Lower bounds from spin-reflection positivity for 1,3,5-trivinylbenzene in the Hubbard model

The molecule is C₁₂H₁₂, with the SMILES C=Cc1cc(C=C)cc(C=C)c1. Its 12 carbons, numbered in that order, have one π orbital each, and the 12 bonds are 1–2–…–7, 8–9–10–11, 3–12, 5–8 and 9–12. The Hamiltonian is H = −t Σ hᵢⱼ + U Σ nᵢ↑nᵢ↓, where hᵢⱼ = Σσ (c†ᵢσ cⱼσ + h.c.) hops along a bond. Here t = 1 and U = 2, so energies are in units of t.

E(M) is the lowest energy of this finite lattice model with 12 π electrons and Sᶻ = M, that is, with total spin at least M. We certify these energies and the spin gap.

Bounds are rounded outwards (lower ones down, upper ones up), unless marked ≈. Differences and percentages come from the printed numbers, and errors marked < are rounded up.

Atoms 1, 3, 5, 7, 9 and 11 form one sublattice, against six in the other, and we start from half the difference, M = 0. Exchange particles and holes for the down spins, with a sign on one sublattice. A state becomes a 924×924 matrix W, indexed by the occupations a of six up electrons and b of six down holes. H acts as L(W) = TW + WT + D∘W, where T is the spinless hopping, ∘ multiplies entries, and D(a, b) = 12 − 2a·b. The cross term is minus a Gram matrix.

Replacing a Hermitian W by |W| can't raise that term and changes no other, so some lowest state has W₀ ⪰ 0 (Lieb). If W ≻ 0 and L(W) ⪰ eW, then E(0) tr(W₀W) = tr(W₀L(W)) ≥ e tr(W₀W). This matrix form of Barta's bound needs only 924×924 factorizations for 853,776 amplitudes. The Hückel levels are ±2.288, ±1.618 (twice), ±0.874 and ±0.618 (twice). W = 1 has L(W) = 2T, so the lowest six give e ≈ 2×(−7.634) = −15.268. The best determinant found gives −9.27936 and a converged Lanczos vector −10.24451. Errors below are measured from the latter, as shares of the correlation energy between the two, 0.96515.

The matrix exp(−βT) is a projected spin-density-wave state, and multiplying its entries by exp(−gD), a Gutzwiller factor, keeps it positive. With tr W² = 1 and δ = 10⁻⁷ added to the diagonal, the largest e and the Rayleigh quotient bracket E(0) (a dash is below −100):

β | g = 0 | g = 0.05 | g = 0.1 | g = 0.2 | g = 0.3
0.3 | [−12.2, −6.0] | [−12.4, −5.6] | [−12.6, −5.3] | [−13.0, −4.5] | [−13.3, −3.8]
0.5 | [−11.16, −8.0] | [−11.4, −7.7] | [−11.6, −7.4] | [−12.1, −6.6] | [−12.5, −5.7]
0.7 | [−24, −8.9] | [−10.91, −8.8] | [−10.98, −8.6] | [−11.5, −8.0] | [−11.9, −7.2]
1.5 | [–, −9.55] | [−45, −9.83] | [−21, −9.99] | [−10.65, −9.97] | [−10.96, −9.55]
3 | [–, −9.32] | [−64, −9.71] | [−34, −9.98] | [−25, −10.171] | [−20.2, −9.93]
10 | [–, −9.26] | [–, −9.66] | [–, −9.94] | [–, −10.149] | [–, −9.93]

The best lower bound here, at β = 1.5 and g = 0.2, errs by 42%, and the best upper bound, at β = 3 and g = 0.2, by 7.6%. The latter state's own lower bound is worse than that of W = 1. Lanczos vectors grown from W = 1 needn't be positive, so δ is tuned for their lower bounds.

steps | least eigenvalue of W | δ | E(0) ≥ | error | E(0) ≤ | error
4 | −0.04 | 0.1 | −12.56 | 240% | −7.804 | 253%
8 | −0.01 | 0.1 | −11.00 | 78% | −9.912 | 34%
12 | −0.001 | 0.03 | −11.93 | 175% | −10.2376 | 0.72%
16 | −2×10⁻⁴ | 0.001 | −11.35 | 115% | −10.24439 | 0.012%
24 | −8×10⁻⁷ | 3×10⁻⁵ | −10.275 | 3.2% | −10.24451 | <0.002%

After 61 Lanczos steps, W's eigenvalues begin 0.891, 0.227, 0.196, 0.196 and 0.149, and nine of the 924 are below 10⁻⁷. With δ = 10⁻⁹ it proves −10.24452 ≤ E(0) ≤ −10.24451, in 8.0 s. Other sectors go the same way.

M | size of W | free electrons | E(M) ≥ | E(M) ≤ | E(M) − E(M − 1)
0 | 924 | −15.268 | −10.2446 | −10.2445 | –
1 | 792 | −14.032 | −9.4114 | −9.4113 | [0.8331, 0.8333]
2 | 495 | −12.796 | −8.4964 | −8.4963 | [0.9149, 0.9151]
3 | 220 | −11.048 | −7.4555 | −7.4554 | [1.0408, 1.0410]
4 | 66 | −7.812 | −5.2819 | −5.2818 | [2.1735, 2.1737]
5 | 12 | −4.576 | −3.0179 | −3.0178 | [2.2639, 2.2641]
6 | 1 | 0.000 | 0.0000 | 0.0000 | [3.0178, 3.0179]

So the ground state is a singlet, and the lowest state of higher spin is 0.8331 to 0.8333 above it, against 1.236 for free electrons.